A local average in the attractive lattice gas on a three-dimensional net with coordination 3 and 5

The infinite net has sites A, B, C and D in each cell (x,y,z). The bonds are A–B, A–B(0,−1,0), A–D, A–D(−1,0,0), A–D(0,0,−1), B–C, C–D, C–D(0,1,0) and their translates, where a bare letter means cell 0. Each site holds n = 0 or 1 particles. The Boltzmann weight has a factor 2^(nᵢnⱼ) for each bond and (1/4)^nᵢ for each site. Bound ⟨nᵢ⟩ on site D, averaged over the lattice's symmetries, in any periodic Gibbs state.

Bounds are rounded outwards (lower ones down, upper ones up), and the gaps between them come from the printed numbers.

Averaging over lattice symmetries keeps a state Gibbs. In a Gibbs state any finite set of free sites has Boltzmann probabilities given its boundary (the Dobrushin–Lanford–Ruelle equations), but the boundary's distribution is unknown. So any quantity's average lies between its least and greatest conditional mean, and terms that average to zero by symmetry may be added to it first. The tables give these conditional means, with one boundary state for each distinct row of means, and in each ⟨X⟩ is the wanted average.

Let site 0 = A be free, with the boundary 1 = B, 2 = B(0,−1,0), 3 = D, 4 = D(−1,0,0), 5 = D(0,0,−1). Take X = n₀ and Y = (n₃ + n₄ + n₅)/3. By symmetry ⟨X⟩ = ⟨Y⟩.
boundary | odds 0:1 | X | Y | X + (2/3)(X − Y) | X + (1/3)(X − Y)
00000 | 4:1 | 1/5 | 0 | 1/3 | 0.267
00001 | 2:1 | 1/3 | 1/3 | 1/3 | 0.333
00011 | 1:1 | 1/2 | 2/3 | 0.389 | 0.444
00111 | 1:2 | 2/3 | 1 | 0.444 | 0.556
01000 | 2:1 | 1/3 | 0 | 0.556 | 0.444
01001 | 1:1 | 1/2 | 1/3 | 0.611 | 0.556
01011 | 1:2 | 2/3 | 2/3 | 0.667 | 0.667
01111 | 1:4 | 4/5 | 1 | 0.667 | 0.733
11000 | 1:1 | 1/2 | 0 | 0.833 | 0.667
11001 | 1:2 | 2/3 | 1/3 | 0.889 | 0.778
11011 | 1:4 | 4/5 | 2/3 | 0.889 | 0.844
11111 | 1:8 | 8/9 | 1 | 0.815 | 23/27
X + (2/3)(X − Y) is least at 00000 and 00001, so ⟨X⟩ ≥ 1/3. X + (1/3)(X − Y) is greatest at 11111, so ⟨X⟩ ≤ 23/27.

Using every such identity gives a linear program for the boundary states' probabilities. Each row below adds one set of free sites, which replaces any that it contains. Gaps are relative to |⟨nᵢ⟩|, which is 0.604 at the last row's midpoint.
region added | unknowns | ⟨nᵢ⟩ ≥ | ⟨nᵢ⟩ ≤ | gap | time
each single site | 24 | 0.548 | 0.643 | 16% | 0.01 s
B, C | 25 | 0.561 | 0.639 | 13% | 0.01 s
B(0,−1,0), A | 55 | 0.580 | 0.627 | 7.8% | 0.02 s
A, D | 113 | 0.585 | 0.619 | 5.6% | 0.03 s
B(0,−1,0), C(0,−1,0), A | 106 | 0.589 | 0.617 | 4.6% | 0.03 s
B(0,−1,0), A, B | 166 | 0.590 | 0.617 | 4.5% | 0.06 s
B(0,−1,0), C(0,−1,0), A, B | 154 | 0.590 | 0.616 | 4.3% | 0.05 s
B(0,−1,0), C(0,−1,0), A, B, C | 118 | 0.590 | 0.616 | 4.3% | 0.04 s
B(0,−1,0), C(0,−1,0), A, B, C, D | 58 | 0.590 | 0.616 | 4.3% | 0.03 s
B(0,−1,0), C(0,−1,0), A, B, C, D, A(0,1,0) | 576 | 0.594 | 0.613 | 3.1% | 2 s

In row 9, the range is [0.328, 0.771] from one region and its own symmetries alone, [0.589, 0.617] with identities between single sites and [0.590, 0.616] with those between pairs. With the weight 2^(nᵢnⱼ) changed to w^(nᵢnⱼ), row 9 gives [0.248, 0.250] at w = 5/4, [0.319, 0.327] at w = 3/2, [0.954, 0.966] at w = 3 and [0.998, 0.999] at w = 5.